The equation of state of the Kondo lattice model on a two-dimensional net with triangles, pentagons and three sites per cell

Spin-½ electrons move on an infinite two-dimensional lattice with sites A, B and C in each cell. Each site i also has a localized spin ½, labelled i′. Each cell's bonds, with the far end's cell offset in brackets, are of five types:
  α: A–B, A–B(1,0)
  β: A–C, A–C(1,0)
  γ: B–C
  δ: C–C(1,0)
  ζ: C–A(0,1)
Coordination numbers are 5 for A, 3 for B, and 6 for C.

  H = −Σ_bonds t T_ij + Σ_sites J_K S_i·S_i′,

with T_ij = Σ_σ (c†_iσ c_jσ + h.c.), n_i = n_i↑ + n_i↓ and S_i the spin at i. Here t = 1 and J_K = 1.5. Let e(n) be the ground-state energy per site at n electrons per site. What do bounds on it prove about the chemical potential, the charge gap at n = 1 and phase separation?

Bounds are rounded outwards (lower ones down, upper ones up), the lines' intercepts down and trial values Φ up. Percentages come from the printed numbers.

Lower bounds come from Anderson's argument. In a symmetry-averaged state equivalent terms have equal means, so one cell of H − μ Σ n_i has the same mean as any cluster operator h with the same total coefficient for each type of term. That mean is at least the lowest level of h over all particle numbers, or the sum of these if several clusters share h. The coefficients are optimized on the sites A00 B00 C00 (I) and C00 A01 C10 (II), and then on C00 A01 B01 C01 C11, there with T_ij and S_i·S_j allowed on further pairs, in 3 s a point. Sites are named by position, so B10 is site B of cell (1,0). Upper bounds are from mean-field states or strips in matrix-product states of bond dimension up to 64. The gap between the two is given relative to the energy that the upper bound gains over uncorrelated sites, filled at random so as to minimize just the on-site terms.

At n = 1, with sites numbered from 1 as listed, the coefficients on three sites, at μ = 0.5, round to
  h on I = −2 T_12 − 2 T_13 − T_23 + 1.5 S_1·S_1′ + 1.5 S_2·S_2′ + 0.21 S_3·S_3′ − 0.54 n_1 − 0.5 n_2 − 0.48 n_3.
  h on II = −T_13 − T_12 + 1.29 S_1·S_1′ + 0.04 n_2 + 0.02 n_1 − 0.04 n_3.
With 0, 1, 2, … electrons the lowest levels are about 0.00, −4.51, −7.91, −8.016, −7.12, −5.66, −3.04 on I; 0.00, −1.97, −2.880, −2.881, −2.880, −1.95, 0.04 on II. The proved minima give e ≥ [−8.0157 − 2.8812 + 0.5 × 3]/3 ≥ −3.133.

The table's other lower bounds, including all those on 5 sites, come from separate certificates that are not shown. Unless stated otherwise, what follows uses the better lower bound in each row. Each certificate holds at every density, as a line of slope μ below e(n).
n | lower bound, 3 sites | lower bound, 5 sites | upper bound | uncorrelated sites | gap | the better bound's line
1/3 | −1.847 | −1.696 | −1.258 | −0.375 | 50% | −0.205 − 4.473n
2/3 | −3.187 | −2.411 | −1.776 | −0.750 | 62% | −1.859 − 0.829n
1 | −3.133 | −2.553 | −1.863 | −1.125 | 93% | −2.788 + 0.235n
4/3 | −2.529 | −2.145 | −1.558 | −0.750 | 73% | −4.715 + 1.927n
5/3 | −1.551 | −1.280 | −0.920 | −0.375 | 66% | −6.912 + 3.379n
Exactly, e(0) = 0 and e(2) = 0.

Since e is convex, its slopes on either side of n lie between those of any chords to a lower and a higher density. The best chords give:
  n = 1/3: μ ≥ (−1.696 − 0)/(1/3) ≥ −5.09 and μ ≤ (−1.863 + 1.696)/(2/3) ≤ −0.25
  n = 2/3: μ ≥ (−2.411 + 1.258)/(1/3) ≥ −3.46 and μ ≤ (−1.558 + 2.411)/(2/3) ≤ 1.28
  n = 1: μ ≥ (−2.553 + 1.258)/(2/3) ≥ −1.95 and μ ≤ (−0.920 + 2.553)/(2/3) ≤ 2.45
  n = 4/3: μ ≥ (−2.145 + 1.776)/(2/3) ≥ −0.56 and μ ≤ (0 + 2.145)/(2/3) ≤ 3.22
  n = 5/3: μ ≥ (−1.280 + 1.863)/(2/3) ≥ 0.87 and μ ≤ (0 + 1.280)/(1/3) ≤ 3.84
The charge gap at n = 1, the jump of the slope, is at most 2.45 + 1.95 = 4.4. Chords cannot show that it is positive.

If two densities coexist, e is linear between them. That rules out these pairs, and any that enclose them:
  0 and 2/3: mixed with weights 1/2 and 1/2, they have energy at least −1.206, but e(1/3) ≤ −1.258;
  1/3 and 5/3: mixed with weights 1/2 and 1/2, they have energy at least −1.488, but e(1) ≤ −1.863;
  1 and 2: mixed with weights 1/3 and 2/3, they have energy at least −0.851, but e(5/3) ≤ −0.920.

At a given μ the density minimizes e − μn. A line a + sn and a trial value Φ of e − μn then require a + (s − μ)n ≤ Φ.
  At μ = −3 the state with n = 1/3 reaches −0.258, so n ≥ (−0.258 + 0.205)/(−4.473 + 3) ≥ 0.03 and n ≤ (−0.258 + 1.859)/(−0.829 + 3) ≤ 0.74.
  At μ = −1.5 the state with n = 2/3 reaches −0.776, so n ≥ (−0.776 + 0.205)/(−4.473 + 1.5) ≥ 0.19 and n ≤ (−0.776 + 4.715)/(1.927 + 1.5) ≤ 1.15.
  At μ = 0 the state with n = 1 reaches −1.863, so n ≥ (−1.863 + 0.205)/(−4.473) ≥ 0.37 and n ≤ (−1.863 + 4.715)/1.927 ≤ 1.49.
  At μ = 2 the state with n = 5/3 reaches −4.253, so n ≥ (−4.253 + 1.859)/(−0.829 − 2) ≥ 0.84 and n ≤ (−4.253 + 6.912)/(3.379 − 2) ≤ 1.93.